An infinite flat honeycomb sheet of SrSe, with a cell of 9.1 bohr and model ions

The sheet has two axes of 9.1 bohr at 120°, and each cell holds Sr at (1/3, 2/3, 0) and Se at (2/3, 1/3, 0), given as two fractions of those axes and a height z in bohr. The atoms are clamped model ions, with Z = 2, r_c = 1.95 for Sr, and Z = 6, r_c = 0.85 for Se. They repel as point charges, and attract an electron by −Z[erf(2r/r_c + 2) + erf(2r/r_c − 2)]/2r. Electrons, N = 8 per cell, move in all of three-dimensional space with kinetic energy p²/2 and repulsion 1/r (atomic units). Bound the ground-state energy per cell, e, in the limit of large periodic supercells.

Bounds are rounded outwards (lower ones down, upper ones up). Gaps and percentages come from the printed numbers.

From below. Replace the repulsion by erf(r/s)/r with s = 1.8, which is smaller and has a positive Fourier transform. Its energy then lies above its tangent at any reference charge (Onsager). Neutralize each ion by Gaussian clouds ∝ exp(−r²/w²), with the charges Sr 2 (w = 3.5); Se 6 (w = 1.5). The electrons become independent, and a cloud of charge q adds q erf(r/√(w² + s²))/r to its ion's potential, which makes it short-ranged:

r | 0.5 | 1 | 2 | 3 | 5
Sr | 0.50 | 0.39 | −0.0013 | −0.14 | −0.029
Se | 1.4 | −1.4 | −0.68 | −0.14 | −0.0031

The constants per cell are −N/(s√π) = −2.508 for the electrons' self-energy, −7.729 for the clouds', and 0.553 from the leftover repulsions Σqq′ erfc(d/√(w² + w′² + s²))/d between sites at distance d. They come from these pairs, at unrounded d:

pair | d | number per cell | energy
Sr–Se | 5.254 | 3 | 0.533
Sr–Sr | 9.100 | 3 | 0.019
Sr–Se | 10.51 | 3 | 0.001
others | – | – | 8×10⁻⁵

Neumann walls can only lower the levels, so cut space at a centred slab of thickness 10. Outside it the potential exceeds −0.034, so nothing there lies below the Fermi level, −0.182. Each screened ion's potential is negative from the walls on, so adding its mirror images lowers the potential inside and makes it periodic. Those bands are certified with 2202 cosine and plane waves, where a Schur complement for the others costs 0.0034, and on 100 k-points, where concavity in k costs 0.0085. With both allowances they sum to at least −2.474, and the occupied ones, with all but the farthest waves' part of that complement, are:

band | parity | near k = 0 | sampled range | electrons | energy
1 | even in z | −0.633 | −0.633 to −0.631 | 2 | −1.263
2 | even in z | −0.195 | −0.221 to −0.195 | 2 | −0.427
3 | even in z | −0.195 | −0.211 to −0.195 | 2 | −0.404
4 | odd in z | −0.192 | −0.192 to −0.182 | 2 | −0.371
The energies total −2.465. Concavity, the farthest waves and rounding take off another 0.009.

From above. Take Bloch orbitals that vanish on the walls (2015 waves, periodic parts frozen around each of 25 k-points). Confining the electric field to the slab can only raise its energy (Thomson), which bounds the electrostatics by an Ewald sum over mirror images, whose cores only repel. The freezing damps exchange at separation r by no more than a factor 1 − (r/21)², and what lies beyond is negative and dropped.

trial state | kinetic | ions and Hartree ≤ | exchange ≤ | e ≤ | time
unpolarized | 3.487 | −11.092 | −2.252 | −9.85 | 8 s

The lower bound depends on the clouds as follows, each with its own s. The sums list the three constants in the order above, and gaps are relative to the trial state's exchange energy.

clouds | s | constants + bands | e ≥ | gap to −9.85, over 2.252 | time
points (w = 0) | 2.4 | −1.881 − 9.403 + 0.013 − 2.076 | −13.35 | 155% | 5 s
Sr 2 (w = 3.5); Se 6 (w = 1.5) | 1.8 | −2.508 − 7.729 + 0.553 − 2.474 | −12.16 | 103% | 5 s

At fixed clouds, s trades two losses, measured here in the best trial state: the dropped repulsion erfc(r/s)/r, mirror images included, and the energy of the density's fluctuations about its mean.

s | dropped repulsion | fluctuations | constants + bands | e ≥
0.81 | 0.248 | 3.53 | −5.572 − 9.395 + 0.400 − 0.409 | −14.98
1.3 | 0.633 | 1.66 | −3.472 − 8.605 + 0.461 − 0.890 | −12.51
1.8 | 1.17 | 0.918 | −2.508 − 7.729 + 0.553 − 2.474 | −12.16
2.2 | 1.66 | 0.621 | −2.052 − 7.063 + 0.650 − 4.088 | −12.56
2.7 | 2.30 | 0.408 | −1.672 − 6.315 + 0.801 − 6.102 | −13.29

The walls can also be moved in. The spreads are the electrons' uncertified rms z.

slab | potential outside ≥ | e ≥ (Neumann) | spread | e ≤ (Dirichlet) | spread
6 | −0.34 | −13.04 | some at the floor | −9.37 | 1.13
8 | −0.11 | −12.22 | 1.39 | −9.77 | 1.31
10 | −0.034 | −12.16 | 1.36 | −9.85 | 1.42

So −12.16 ≤ e ≤ −9.85, a gap of 0.289 per electron. Per cell it is 103% of the trial exchange energy and 23% of the upper bound's size. Narrowing the slab to 6 costs 0.88 below and 0.48 above, and there the proved floor outside, which is not sharp, limits the Fermi level. At s = 1.8 the two losses make up 50.6% and 39.7% of the gap, and the band sum's allowances 0.5%, which leaves 9.2% for the rest.